Gap of a valence-bond solid of spins 5/2 and 4

An infinite chain repeats the sites A, B, C, of spins 5/2, 5/2, 4. H = Σhᵢ has P(5) on AB, P(7/2) + P(9/2) + P(11/2) + P(13/2) on BC and P(7/2) + P(9/2) + P(11/2) + P(13/2) on CA, where P(J) projects two neighbours on total spin J. Bound the bulk gap Δ.

All bounds are rounded outwards (lower ones down, upper ones up). The percentage width comes from the printed bounds, as does the percentage after “at least”, which is rounded down.

The ground state Ω has n = 1, 4, 4 spin-½ singlets on AB, BC, CA, which caps J at 4, 5/2, 5/2, and is unique by the AKLT argument. With x = Sᵢ·Sᵢ₊₁:
AB: J = 0, 1, 2, 3, 4, 5 has x = −35/4, −31/4, −23/4, −11/4, 5/4, 25/4
BC, CA: J = 3/2, 5/2, 7/2, 9/2, 11/2, 13/2 has x = −25/2, −10, −13/2, −2, 7/2, 10, so h = −(2x + 25)(x + 10)(8x³ − 110x² + 391x − 1414)/453600

Upper bounds. The single mode ΣuᵢSᵢᶻΩ is orthogonal to Ω. Sᵢᶻ raises a bond's total spin J by at most 1, so the bond costs K|uᵢ − uᵢ₊₁|², with K the product of the top J's probability, the mean squared matrix element and the first penalty. Correlations are ⟨SᵢᶻSⱼᶻ⟩ = (Sᵢ+1)(Sⱼ+1)/3 times −n/(n+2) for each bond between.
bond | J: probability | squared element | K | −n/(n+2)
AB | 0: 1/15, 1: 14/75, 2: 4/15, 3: 7/25, 4: 1/5 | 4 → 5: 55/108 | 11/108 | −1/3
BC | 3/2: 2/3, 5/2: 1/3 | 5/2 → 7/2: 110/63 | 110/189 | −2/3
CA | 3/2: 2/3, 5/2: 1/3 | 5/2 → 7/2: 110/63 | 110/189 | −2/3
For uᵢ = (−1)ⁱ a cell has energy 319/63 and squared norm 1151/23, so Δ ≤ 0.102. Multiplying uᵢ by 1, 1, 0 on A, B, C changes these to 11/7 and 371/23, so Δ ≤ 0.0975. Optimizing a plane wave that alters Ω's matrix-product tensors on 1, 2 sites (33, 181 parameters, 0.2 s) gives Δ ≤ 0.0974, 0.0705 at a phase per cell of π. On 1 site, waves with Sᶻ = 0, 1, 2 give 0.0974, 0.0974, 0.310.

On three sites the penalized spins of the two bonds overlap by 6j symbols. The lowest sectors of h₁ + h₂ with several states in which both bonds can be penalized:
sites | total spin | bond spins | overlaps | least nonzero level
ABC | 2 | 5 × 7/2,9/2 | [[√35/21,√7/42]] | (E − 1)(12E² − 24E + 11) = 0, E = (6 − √3)/6
ABC | 3 | 5 × 7/2,9/2,11/2 | [[2√26/21,5√286/462,1/√924]] | (E − 1)²(196E² − 392E + 143) = 0, E = (14 − √53)/14
ABC | 4 | 5 × 7/2,9/2,11/2,13/2 | [[10√2002/693,5√10010/1386,5√3003/2574,√286/1287]] | (E − 1)³(324E² − 648E + 143) = 0, E = (18 − √181)/18
ABC | 5 | 5 × 7/2,9/2,11/2,13/2 | [[5√1001/231,5√55/66,5√429/429,1/√429]] | (E − 1)³(84E² − 168E + 13) = 0, E = (42 − √1491)/42
BCA | 1 | 7/2 × 7/2 | [[10/21]] | 11/21
BCA | 2 | 7/2,9/2 × 7/2,9/2 | [[2/3,4√5/21], [4√5/21,5/42]] | (98E² − 119E + 11)(98E² − 273E + 165) = 0, E = (17 − √201)/28
BCA | 3 | 7/2,9/2,11/2 × 7/2,9/2,11/2 | [[1/21,46√11/231,√6006/231], [46√11/231,191/462,√546/231], [√6006/231,√546/231,1/66]] | (E − 2)(588E² − 868E + 275)(588E² − 1484E + 891) = 0, E = (31 − 2√34)/42
BCA | 4 | 7/2,9/2,11/2,13/2 × 7/2,9/2,11/2,13/2 | [[−283/495,334√5/3465,131√6/495,8√7/99], [334√5/3465,907/1386,31√30/495,√35/99], [131√6/495,31√30/495,391/4290,2√42/1287], [8√7/99,√35/99,2√42/1287,1/1287]] | (E − 2)²(5292E² − 9660E + 4367)(5292E² − 11508E + 6215) = 0, E = 0.8243
CAB has the same least levels as ABC.
Over all sectors, listed or not, the nonzero levels are at least 0.0806 on ABC and CAB; 0.1008 on BCA. As H² ≥ Σ(hᵢ + hᵢ₊₁)² − Σhᵢ², and h² is at most its largest weight times h, H² ≥ γH holds with γ, set by AB, equal to 0.0806 + 0.0806 − 1, which is not positive.

Lower bounds. Let εₘ be the least nonzero level of m consecutive terms with open ends. Terms more than 1 apart commute, so their products are ≥ 0, and ‖h‖ ≤ 1. Squaring the block and adding its translates, as Knabe did, then gives Δ ≥ (mεₘ − 1)/(m − 1), which no length below makes positive. More flexibly, a semidefinite program makes Σᵢⱼhᵢhⱼ/(m − |i − j|) − γΣhᵢ/m + Y⊗1 − 1⊗Y ≥ 0 on the block, where Y acts on the excited states of m − 1 terms, within each total spin. Over all translates Y cancels and only distant products are missing, so H² ≥ γH and Δ ≥ γ.
m | largest matrix | εₘ ≥ | its total spin and sites | unknowns in Y | γ | seconds
2 | 6 | 0.0806 | 5, ABC | 9 | fails (≈ −0.79) | 0.4
3 | 33 | 0.0788 | 2, CABC | 222 | fails (≈ −0.067) | 0.6
4 | 176 | 0.0697 | 5, ABCAB | 7163 | 0.0530 | 79

What mattered at m = 4. Each version of that inequality is limited by a worst block state (uncertified), whose products at distance 0, 1, … add up to about the best γ, in units of its energy. With Y = 0 it has 13, 37, 37, 13% of its energy on successive terms, whereas Y forces equal shares, on average over where the block starts.
version | % of its energy in the leading parts of h | products by distance | γ
Y = 0 | BC(7/2): 29, CA(7/2): 29, AB(5): 27, BC(9/2): 7, the rest: 8 | 1.000, −1.359, 0.197, 0.004 | none
no products beyond distance 1 | AB(5): 29, BC(7/2): 25, CA(7/2): 25, BC(9/2): 10, the rest: 11 | 1.000, −1.274 | none
full | BC(7/2): 31, CA(7/2): 31, AB(5): 27, BC(9/2): 5, the rest: 6 | 1.0000, −1.1181, 0.1654, 0.0058 | 0.0530

So 0.0530 ≤ Δ ≤ 0.0705, a width of 25% of the upper bound. The bound from the best explicit u above is too high by at least 38%.